Ising model on the stacked triangular lattice, with J₁, J₂, J₃, W₁, W₂ and h

The infinite stacked triangular lattice consists of the integer points (x, y, z), with metric R² = x² + xy + y² + 2z². Each site has a spin σ = ±1, and H = Σ J σᵢσⱼ + Σ W σᵢσⱼσₖ − Σ h σᵢ, counting each pair once, with couplings labelled by symmetry class. W₁ acts on every image of the equilateral triangle (0,0,0), (1,0,0), (0,1,0) (2 per site). W₂ acts on every image of the triangle (0,0,0), (1,0,0), (1,1,0) (6 per site).

class | R² | example | pairs per site
1 | 1 | (0,0,0) to (1,0,0) | 3
2 | 2 | (0,0,0) to (0,0,1) | 1
3 | 3 | (0,0,0) to (1,0,1), Δz = ±1 | 6

Bound the ground-state energy per site, E₀, for (J₁, J₂, J₃, W₁, W₂, h) = (4, 2, 1, −2, −1, 13), (12, 2, 2, −1, −1, 1) and (4, 1, 1, −1, −1, 23).

With spatial averages M = ⟨σ⟩, C = ⟨σᵢσⱼ⟩ and T = ⟨σᵢσⱼσₖ⟩, the energy per site is E = 3J₁C₁ + J₂C₂ + 6J₃C₃ + 2W₁T₁ + 6W₂T₂ − hM. An inequality that holds in every state of a small cluster can be averaged over all the cluster's symmetry images. That makes it a linear constraint on these moments in any configuration, periodic or not. Below, a, b, c, … are the values on a cluster's sites, in order, and brackets give the classes of their pairs. Each step adds a constraint that the last optimum violates, and minimizes E again. The steps were picked from a wider search, with the final certificate known.

For (4, 2, 1, −2, −1, 13), E = −13M + 12C₁ + 2C₂ + 6C₃ − 4T₁ − 6T₂. Term by term, E ≥ −43 at the moments (M, C₁, C₂, C₃, T₁, T₂) = (1, −1, −1, −1, 1, 1).
On the pair a (0,0,0), b (1,0,0) [in class 1], L₁ = ⟨(1−a)(1−b)⟩ = 1 − 2M + C₁ ≥ 0. It was −2 at the last optimum; now linear programming gives E ≥ −30 at (0, −1, −1, −1, 1, 1).
On the triangle a (0,0,0), b (0,1,0), c (1,0,1) [ab in class 1; ac, bc in 3], ⟨(a+b+c)²⟩ = 3 + 2C₁ + 4C₃ ≥ 1, as the sum is odd, so L₂ = 1 + C₁ + 2C₃ ≥ 0. It was −2; now E ≥ −24 at (0, −1, −1, 0, 1, 1).
On (0,0,0), (1,0,0), (0,1,0) [all pairs in class 1], (a+b+c)² ≥ 1 gives L₃ = 1 + 3C₁ ≥ 0. It was −2; now E ≥ −67/3 at (1/3, −1/3, −1, −1/3, 1, 1).
On (0,0,0), (0,0,1) [in class 2], L₄ = ⟨(1−a)(1−b)⟩ = 1 − 2M + C₂ ≥ 0. It was −2/3; now E ≥ −21 at (1/3, −1/3, −1/3, −1/3, 1, 1).
On (0,0,0), (1,0,0), (0,1,0) [all pairs in class 1; abc in T₁], L₅ = ⟨(1−a)(1−b)(1−c)⟩ = 1 − 3M + 3C₁ − T₁ ≥ 0. It was −2; now E ≥ −15 at (1, 1, 1, −1, 1, 1).
On (0,0,0), (1,0,1) [in class 3], L₆ = ⟨(1−a)(1−b)⟩ = 1 − 2M + C₃ ≥ 0. It was −2, but (1/5, 1/5, −3/5, −3/5, 1, 1) still reaches −15.
On the rectangle a (0,0,0), b (1,0,0), c (0,0,1), d (1,0,1) [ab, cd in 1; ac, bd in 2; ad, bc in 3], ⟨(a+b+c+d−1)²⟩ = 5 − 8M + 4C₁ + 4C₂ + 4C₃ ≥ 1, so L₇ = 1 − 2M + C₁ + C₂ + C₃ ≥ 0. It was −2/5; now E ≥ −71/5 at (1/5, 1/5, −1/5, −3/5, 1, 1).
On the tetrahedron a (0,0,0), b (0,1,0), c (0,0,1), d (1,0,1) [ab, cd in 1; ac in 2; ad, bc, bd in 3], ⟨(a+b+c+d−1)²⟩ = 5 − 8M + 4C₁ + 2C₂ + 6C₃ ≥ 1, so L₈ = 2 − 4M + 2C₁ + C₂ + 3C₃ ≥ 0. It was −2/5; now E ≥ −14 at (0, 0, −1/2, −1/2, 1, 1).
On the rhombus a (0,0,0), b (1,0,0), c (0,1,0), d (1,1,0), add these lines, whose means follow the arrows:
  −(a + d) → −2M
  2bc + ab + ac + bd + cd → 6C₁
  −(abc + bcd) → −2T₁
  −2(abd + acd) → −4T₂
Over 2⁴ states the least sum is −2, so L₉ = 1 − M + 3C₁ − T₁ − 2T₂ ≥ 0. It was −2; now E ≥ −9 at (1/3, 1/3, −1/3, −1/3, 1, 1/3).
The certificate is E + 9 = 2L₆ + L₇ + L₈ + 3L₉ + (1 − T₁), in which no term is negative. From above, a search of periodic cells suggests σ = −1 only where 2x − 2y + 3z ≡ 0, 2 mod 6 (6-site cell). Per cell 6 of 18, 4 of 6 and 24 of 36 pairs are antiparallel, which matches the optimum, so E₀ = −9.
Relative to the ordering energy (a uniformly random configuration’s energy minus this one’s), 9, the gap went 378%, 233%, 167%, 148%, 133%, 67%, 67%, 58%, 56%, 0, and dropping one constraint reopens it to 22% (L₆), 4.4% (L₈) or 56% (L₉). Dropping just L₇ costs nothing. For general couplings the multipliers are (6J₁ − 2J₂ − 12J₃ + 21W₂ + h)/9 on L₅, (2h − 6J₁ − J₂ − 6J₃ − 12W₂)/3 on L₆, (4J₂ + h − 3J₁ − 12J₃ − 6W₂)/3 on L₇, (3J₁ − J₂ + 12J₃ + 6W₂ − h)/3 on L₈, −3W₂ on L₉ and (2J₂ + 12J₃ + 6W₂ − 6J₁ − 18W₁ − h)/9 on (1 − T₁). Varying h alone, the proof holds for 13 ≤ h ≤ 16.

For (12, 2, 2, −1, −1, 1), E = −M + 36C₁ + 2C₂ + 12C₃ − 2T₁ − 6T₂. With L₁ to L₉, E ≥ −21 at (−1, −1/3, −1, −1/3, −1, 1).
On (0,0,0), (1,0,0), (0,0,1) [ab in 1; ac in 2; bc in 3], (a+b+c)² ≥ 1 gives L₁₀ = 1 + C₁ + C₂ + C₃ ≥ 0. It was −2/3; now E ≥ −59/3 at (−1, −1/3, −1/3, −1/3, −1, 1).
On the sites of L₅, L₁₁ = ⟨(1+a)(1+b)(1+c)⟩ = 1 + 3M + 3C₁ + T₁ ≥ 0. It was −4; now E ≥ −50/3 at (0, −1/3, −1/3, −1/3, 0, 0).
On a (0,0,0), b (1,0,0), c (0,1,0), d (0,0,1), e (1,0,1) [ab, ac, bc, de in 1; ad, be in 2; ae, bd, cd, ce in 3], ⟨(a+b+c+d+e)²⟩ = 5 + 8C₁ + 4C₂ + 8C₃ ≥ 1, so L₁₂ = 1 + 2C₁ + C₂ + 2C₃ ≥ 0. It was −2/3; now E ≥ −31/2 at (1/6, −1/3, 1/3, −1/3, −1/2, 1/6).
On a (0,0,0), b (1,0,0), c (0,1,0), d (0,0,1), e (1,0,1), f (0,1,1) [ab, ac, bc, de, df, ef in 1; ad, be, cf in 2; ae, af, bd, bf, cd, ce in 3], ⟨(a+b+c+d+e+f−1)²⟩ = 7 − 12M + 12C₁ + 6C₂ + 12C₃ ≥ 1, so L₁₃ = 1 − 2M + 2C₁ + C₂ + 2C₃ ≥ 0. It was −1/3; now E ≥ −46/3 at (0, −1/3, 1/3, −1/3, 0, 0).
The certificate is E + 46/3 = 4L₂ + (16/3)L₃ + 3L₉ + L₁₁ + (3/2)L₁₂ + (1/2)L₁₃. Take σ = −1 only where 2x − 2y + 3z ≡ 0, 1, 4 mod 6 (6-site cell). Per cell 12 of 18, 2 of 6 and 24 of 36 pairs are antiparallel, which matches the optimum, so E₀ = −46/3.
Relative to the ordering energy, 46/3, the gap went 37%, 28%, 8.7%, 1.1%, 0, and dropping one constraint reopens it to 17% (L₂), 50% (L₉), 20% (L₁₁), 6.5% (L₁₂) or 1.1% (L₁₃). Dropping just L₃ costs nothing. For general couplings the multipliers are 3J₃ − J₂ on L₂, (3J₁ − J₂ − 3J₃ − 6W₁ + 18W₂)/3 on L₃, −3W₂ on L₉, 2W₁ − 3W₂ on L₁₁, (2J₂ − 6W₁ + 6W₂ − h)/2 on L₁₂ and (6W₁ − 6W₂ + h)/2 on L₁₃. Varying h alone, the proof holds for 0 ≤ h ≤ 4. Above 4 the structure is beaten by σ = −1 only where x − y ≡ 0 mod 3 (3-site cell), with moments (1/3, −1/3, 1, −1/3, −1, 1/3).

For (4, 1, 1, −1, −1, 23), E = −23M + 12C₁ + C₂ + 6C₃ − 2T₁ − 6T₂. With L₁ to L₁₃, E ≥ −14 at (3/5, 1/5, 1/5, 1/5, −1, 1).
On (0,0,0), (1,0,0), (1,1,0), add:
  −(a + c) → −2M
  ab + bc → 2C₁
  −2abc → −2T₂
Over 2³ states the least sum is −2, so L₁₄ = 1 − M + C₁ − T₂ ≥ 0. It was −2/5; now E ≥ −27/2 at (1/2, 0, 0, 0, −1/2, 1/2).
On the sites of L₁₃, ⟨(a+b+c+d+e+f−3)²⟩ = 15 − 36M + 12C₁ + 6C₂ + 12C₃ ≥ 1, so L₁₅ = 7 − 18M + 6C₁ + 3C₂ + 6C₃ ≥ 0. It was −2; now E ≥ −13 at (2/3, 1/3, 1/3, 1/3, 0, 2/3).
The certificate is E + 13 = (1/4)L₄ + (5/4)L₅ + (9/2)L₆ + (3/4)L₉ + (9/2)L₁₄ + (1/4)L₁₅. Take σ = −1 only where 2x − 2y + 3z ≡ 0 mod 6 (6-site cell). Per cell 6 of 18, 2 of 6 and 12 of 36 pairs are antiparallel, which matches the optimum, so E₀ = −13.
Relative to the ordering energy, 13, the gap went 7.7%, 3.8%, 0, and dropping one constraint reopens it to 2.6% (L₄), 23% (L₆), 7.7% (L₉), 5.6% (L₁₄) or 3.8% (L₁₅). Dropping just L₅ costs nothing. The simpler choice of σ = −1 only where x − y ≡ 0 mod 3 (3-site cell) has moments (1/3, −1/3, 1, −1/3, −1, 1/3), so the certificate's nonzero term is L₄ = 4/3, and it lies (1/4)·(4/3) = 1/3 above the lower bound.

The searches whose results were kept took 2 s.